Stacking of close-packed layers, with J₁, J₂, J₃ and K

An infinite stack of close-packed layers has each layer in position A, B or C, unlike the one below. Let σᵢ = +1 if the step to layer i is A→B, B→C or C→A, and −1 otherwise. The energy is the sum over i of w = −J₁σᵢ₋₁σᵢ − J₂σᵢ₋₂σᵢ − J₃σᵢ₋₃σᵢ − Kσᵢ₋₄σᵢ₋₃σᵢ₋₁σᵢ. Bound the least energy per layer, E₀, over all sequences, for (J₁, J₂, J₃, K) = (−5, 1, 4, −4), (−4, −3, 8, 2) and (−7, 5, 5, −1).

Call a layer h if its two neighbours have the same position, and c otherwise. Then σ changes sign exactly at the h layers, so the letters fix every term. A sequence is a walk v → v′ on 8 states, the last three symbols, and w(x) is the cost of appending x. For any function u, u(v′) − u(v) telescopes, so E₀ ≥ min [w + u(v′) − u(v)] over all steps. Any cycle's mean cost is an upper bound, and the best u reaches the minimum mean cycle.

For (−5, 1, 4, −4), no step is cheaper than appending h to cch, so E₀ ≥ −5 − 1 − 4 − 4 = −14.

v | w(c) | w(h)
ccc | 4 | −4
cch | 14 | −14
chc | 12 | −12
chh | 6 | −6
hcc | −4 | 4
hch | 6 | −6
hhc | 4 | −4
hhh | −2 | 2

Write the state as abd, with c = +1 and h = −1. A linear program finds the best polynomial u of each degree.
Karp's algorithm finds the cycle (chhh) = 8H, which gives E₀ ≤ −9/2. Gaps are relative to the full range of the energy per layer, from the minimum to the maximum mean cycle, 29/2.
Degree 1, 3 coefficients: u = −2a − 3b − 3d gives E₀ ≥ −8, a gap of 24%.
Degree 2, 6 coefficients: nothing is gained, and the gap stays at 24%.
Degree 3, 7 coefficients: u = (2ab + 6bd + 17abd − 21a − 21b − 21d)/8 gives E₀ ≥ −9/2. Then no excess Δ = w + u(v′) − u(v) + 9/2 is negative:

v | u | Δ(c) | Δ(h)
ccc | −19/4 | 17/2 | 0
cch | −21/4 | 18 | 1
chc | −23/4 | 18 | 2
chh | 21/4 | 19/2 | 0
hcc | −17/4 | 0 | 15/2
hch | 15/4 | 1 | 0
hhc | 17/4 | 0 | 0
hhh | 27/4 | 0 | 13/2

Δ vanishes along hhh → hhc → hch → chh → hhh, which repeats (chhh), the polytype 8H with layers ABCBCBAB, so E₀ = (J₁ − J₃)/2 = −9/2. No other cycle ties. A cheapest fault, …(chhh) ccchhh (chhh)…, pays 1 on cch → chh. Now vary J₃ alone. As E₀ is concave, certificates at the crossings and limits (not shown) prove the whole table.

a ground state | E₀ | range
(h) = 2H | J₃ − 2 | J₃ ≤ −7/3
(ccchhh) = 12H | −13/3 | −7/3 ≤ J₃ ≤ 11/3
(chhh) = 8H | (−5 − J₃)/2 | 11/3 ≤ J₃ ≤ 31/3
(chh) = 9R | (8 − 3J₃)/3 | J₃ ≥ 31/3

For (−4, −3, 8, 2), no step is cheaper than appending h to hhc, so E₀ ≥ −4 − 3 − 8 − 2 = −17.

v | w(c) | w(h)
ccc | −3 | 3
cch | 7 | −7
chc | 13 | −13
chh | −9 | 9
hcc | 1 | −1
hch | 11 | −11
hhc | 17 | −17
hhh | −5 | 5

Degree 1, 3 coefficients: u = (5a + 7b)/3 gives E₀ ≥ −37/3. Then no excess Δ = w + u(v′) − u(v) + 37/3 is negative:

v | u | Δ(c) | Δ(h)
ccc | 4 | 28/3 | 46/3
cch | 4 | 44/3 | 2/3
chc | −2/3 | 80/3 | 2/3
chh | −2/3 | 0 | 18
hcc | 2/3 | 50/3 | 44/3
hch | 2/3 | 22 | 0
hhc | −4 | 34 | 0
hhh | −4 | 22/3 | 52/3

Δ vanishes along chh → hhc → hch → chh, which repeats (chh), the polytype 9R with layers ABCBCACAB, so E₀ = (J₁ + J₂ − 3J₃ − 3K)/3 = −37/3. No other cycle ties. A cheapest fault, …(chh) chchh (chh)…, pays 22 on hch → chc and 2/3 on chc → hch, or 68/3 in all. Now vary J₂ alone.

a ground state | E₀ | range
(ch) = 4H | 2 + J₂ | J₂ ≤ −20
(chh) = 9R | (J₂ − 34)/3 | −20 ≤ J₂ ≤ 4
(c) = 3C | −6 − J₂ | J₂ ≥ 4

For (−7, 5, 5, −1), no step is cheaper than appending h to cch, so E₀ ≥ −7 − 5 − 5 − 1 = −18.

v | w(c) | w(h)
ccc | −2 | 2
cch | 18 | −18
chc | 8 | −8
chh | 8 | −8
hcc | −4 | 4
hch | 16 | −16
hhc | 6 | −6
hhh | 6 | −6

Degree 1, 3 coefficients: u = −a − 6b − 6d gives E₀ ≥ −6. Then no excess Δ = w + u(v′) − u(v) + 6 is negative:

v | u | Δ(c) | Δ(h)
ccc | −13 | 4 | 20
cch | −1 | 24 | 0
chc | −1 | 4 | 0
chh | 11 | 4 | 0
hcc | −11 | 0 | 20
hch | 1 | 20 | 0
hhc | 1 | 0 | 0
hhh | 13 | 0 | 0

Δ vanishes along hhh → hhh, which repeats (h), the polytype 2H with layers AB, so E₀ = J₁ − J₂ + J₃ − K = −6. Other cycles, such as (chhh) = 8H, have no excess either. In all, 5 steps on 4 states lie on such cycles. The largest eigenvalue of their adjacency matrix is the root 1.3803 of x⁴ − x³ − 1, whose logarithm, 0.322, is the residual entropy per layer. Now vary J₂ alone.

a ground state | E₀ | range
(ch) = 4H | J₂ − 1 | J₂ ≤ −8
(chh) = 9R | (J₂ − 19)/3 | −8 ≤ J₂ ≤ 1
(chhh) = 8H | −6 | 1 ≤ J₂ ≤ 5
(h) = 2H | −1 − J₂ | J₂ ≥ 5